Lehmann's bounds on three ¹A′ levels of He₂H³⁺ (triangle with sides R and 3R/2 at 120°, R = 1.25 bohr)

Two electrons move in the continuum around fixed nuclei: He(1) is a distance R from H and He(2) is 3R/2 from it, at an angle of 120°, where R = 1.25. In atomic units Ĥ = h₁ + h₂ + 1/r₁₂, with h = −∇²/2 − 2/r_He(1) − 1/r_H − 2/r_He(2). Energies omit the nuclear repulsion, 2/1.25 + 2/1.875 + 4/2.724 ≈ 4.135. The point group is Cs, with He(1) at (1.30, 0, 0), H at (0.22, −0.63, 0) and He(2) at (−1.41, 0.31, 0). In the sector ¹A′ (totally symmetric), the levels are E₀ ≤ E₁ ≤ …, with each multiplet counted once. Enclose the lowest few together.

Energy bounds are rounded outwards (lower ones and ρ down, upper ones up), and certified gaps are rounded up. Heights above E₀ and their percentages come from the printed bounds.

The states of h below −0.9 are counted by the eigenvalues above 1 of its Birman–Schwinger kernel. Expanding that in 1518 Sturmians, with a bound on the rest, shows that eigenvalue number 16 is at most 0.972, so there are only 15: 11×a′ + 4×a″. Gaussian orbitals |i⟩ approximate those, and 8×a′ + 4×a″ more allow for correlation. Bounds on their residuals prove h ≥ Σ eᵢ|i⟩⟨i| − 0.9(1 − P), where P projects on all 27. These are the main ones used below, with their radius about the centre of charge, their mean inverse distance from each kind of centre (which shows where they sit) and their e:

orbital | √⟨r²⟩ | ⟨1/r_He(1)⟩ | ⟨1/r_H⟩ | ⟨1/r_He(2)⟩ | e
1a′ | 1.36 | 1.72 | 0.98 | 0.52 | −3.653
2a′ | 1.58 | 0.60 | 0.59 | 1.82 | −3.274
3a′ | 1.53 | 0.89 | 1.20 | 0.66 | −2.235
4a′ | 1.9 | 0.63 | 0.60 | 0.57 | −1.780
5a′ | 2.7 | 0.53 | 0.49 | 0.38 | −1.463

Without repulsion a configuration has its bare energy, the sum of its e. A state with an electron outside P is only known to lie above −3.653 − 0.9 = −4.553, a ceiling on every bound from these orbitals. Bazley's projection restores part of the repulsion: by Cauchy–Schwarz, 1/r₁₂ is at least the operator that is (Q r₁₂ Q)⁻¹ on a set Q of configurations and 0 elsewhere, so that replacement lowers every level.

Alone in Q, a configuration is lifted by 1/⟨r₁₂⟩, which is less than its true ⟨1/r₁₂⟩, while the others stay at their bare energies. The lowest few are:

sector | configuration | bare | ⟨r₁₂⟩ | bare + 1/⟨r₁₂⟩ | ⟨1/r₁₂⟩
¹A′ | (1a′)² | −3.653 − 3.653 = −7.306 | 1.326 | −6.55 | 1.07
¹A′ | 1a′ 2a′ | −3.653 − 3.274 = −6.927 | 2.033 | −6.44 | 0.723
¹A′ | (2a′)² | −3.274 − 3.274 = −6.548 | 1.436 | −5.85 | 1.09
¹A′ | 1a′ 3a′ | −3.653 − 2.235 = −5.888 | 1.621 | −5.27 | 0.904
¹A′ | 2a′ 3a′ | −3.274 − 2.235 = −5.509 | 1.993 | −5.01 | 0.696
¹A′ | 1a′ 4a′ | −3.653 − 1.780 = −5.433 | 1.998 | −4.93 | 0.671
¹A′ | 1a′ 5a′ | −3.653 − 1.463 = −5.116 | 2.640 | −4.74 | 0.512

That projection supplies a ρ ≤ Eₙ. Take the lowest n Ritz functions ψ of K correlated Gaussians, with upper bounds λ and residuals r = (Ĥ − λ)ψ. If their matrix of (Ĥ − x)(Ĥ − ρ) has k negative eigenvalues, then at least k levels lie between x and ρ, so Eₙ₋ₖ > x. That is Lehmann's bound. Even with half its kinetic energy, h is certified to stay above −6.2. So with T the electrons' kinetic energy and any s > 0, Ĥ + c ≥ (T + s)/2 for c = 12.4 + s/2. Dividing the product by Ĥ + c gives a weighted bound, in which (ρ + c)μ takes the place of ‖r‖² when x is near λ, for a certified μ ≥ 2⟨r|(T + s)⁻¹|r⟩. For comparison, "one by one" estimates the gap from applying that to single functions from the top down, each taking as its ρ the better of the result for the level above and Bazley's bound on it.

¹A′ has 19·20/2 (a′⊗a′) + 8·9/2 (a″⊗a″) = 226 configurations. With Q made from the lowest orbitals:

orbitals | size of Q | E₀ ≥ | E₁ ≥ | E₂ ≥ | E₃ ≥
1 | 1 | −6.927 | −6.553 | −6.548 | −5.888
2 | 3 | −6.627 | −6.258 | −5.888 | −5.716
3 | 6 | −6.622 | −6.239 | −5.705 | −5.433
4 | 7 | −6.620 | −6.238 | −5.704 | −5.433
6 | 16 | −6.610 | −6.224 | −5.694 | −5.199
9 | 31 | −6.610 | −6.211 | −5.677 | −5.193
15 | 76 | −6.608 | −6.207 | −5.672 | −5.174
21 | 141 | −6.599 | −6.173 | −5.640 | −5.163
27 | 226 | −6.594 | −6.150 | −5.616 | −5.126

Take n = 3, ρ = −5.126, s = 2 and c = 13.4. In brackets is each Ritz value's gap to its weighted lower bound, with both rounded outwards:

K | λ₀ | λ₁ | λ₂ | seconds
12 | −6.506 (1.094) | −6.027 (1.193) | −5.486 (1.421) | 0.2
24 | −6.561 (0.239) | −6.071 (0.325) | −5.532 (0.796) | 0.5
48 | −6.577 (0.041) | −6.084 (0.083) | −5.550 (0.150) | 1.2
96 | −6.5798 (0.0067) | −6.088 (0.013) | −5.553 (0.028) | 3.6
192 | −6.58023 (0.00089) | −6.0887 (0.0017) | −5.5543 (0.0040) | 13
384 | −6.580290 (0.000099) | −6.08879 (0.00021) | −5.55440 (0.00054) | 55

At K = 384, the certified gaps compare with the estimates from the matrix's diagonal alone:

level | ‖r‖²/(ρ − λ) | unweighted gap | μ(ρ + c)/(ρ − λ) | weighted gap | one by one
E₀ | 0.182/1.454290 ≈ 0.13 | 0.13 | 1.72×10⁻⁵·8.274/1.454290 ≈ 9.8×10⁻⁵ | 0.000099 | 0.00026
E₁ | 0.174/0.96279 ≈ 0.18 | 0.19 | 2.26×10⁻⁵·8.274/0.96279 ≈ 0.00019 | 0.00021 | 0.00033
E₂ | 0.177/0.42840 ≈ 0.41 | 0.42 | 2.72×10⁻⁵·8.274/0.42840 ≈ 0.00053 | 0.00054 | 0.00053

level | leading configurations (uncertified) | best enclosure | height above E₀
E₀ | (1a′)² 48%, 1a′ 2a′ 45% | [−6.580389, −6.580290] | —
E₁ | (1a′)² 47%, 1a′ 2a′ 44% | [−6.08900, −6.08879] | [0.491290, 0.491599] (±0.031%)
E₂ | (2a′)² 79%, 2a′ 3a′ 7% | [−5.55494, −5.55440] | [1.025350, 1.025989] (±0.031%)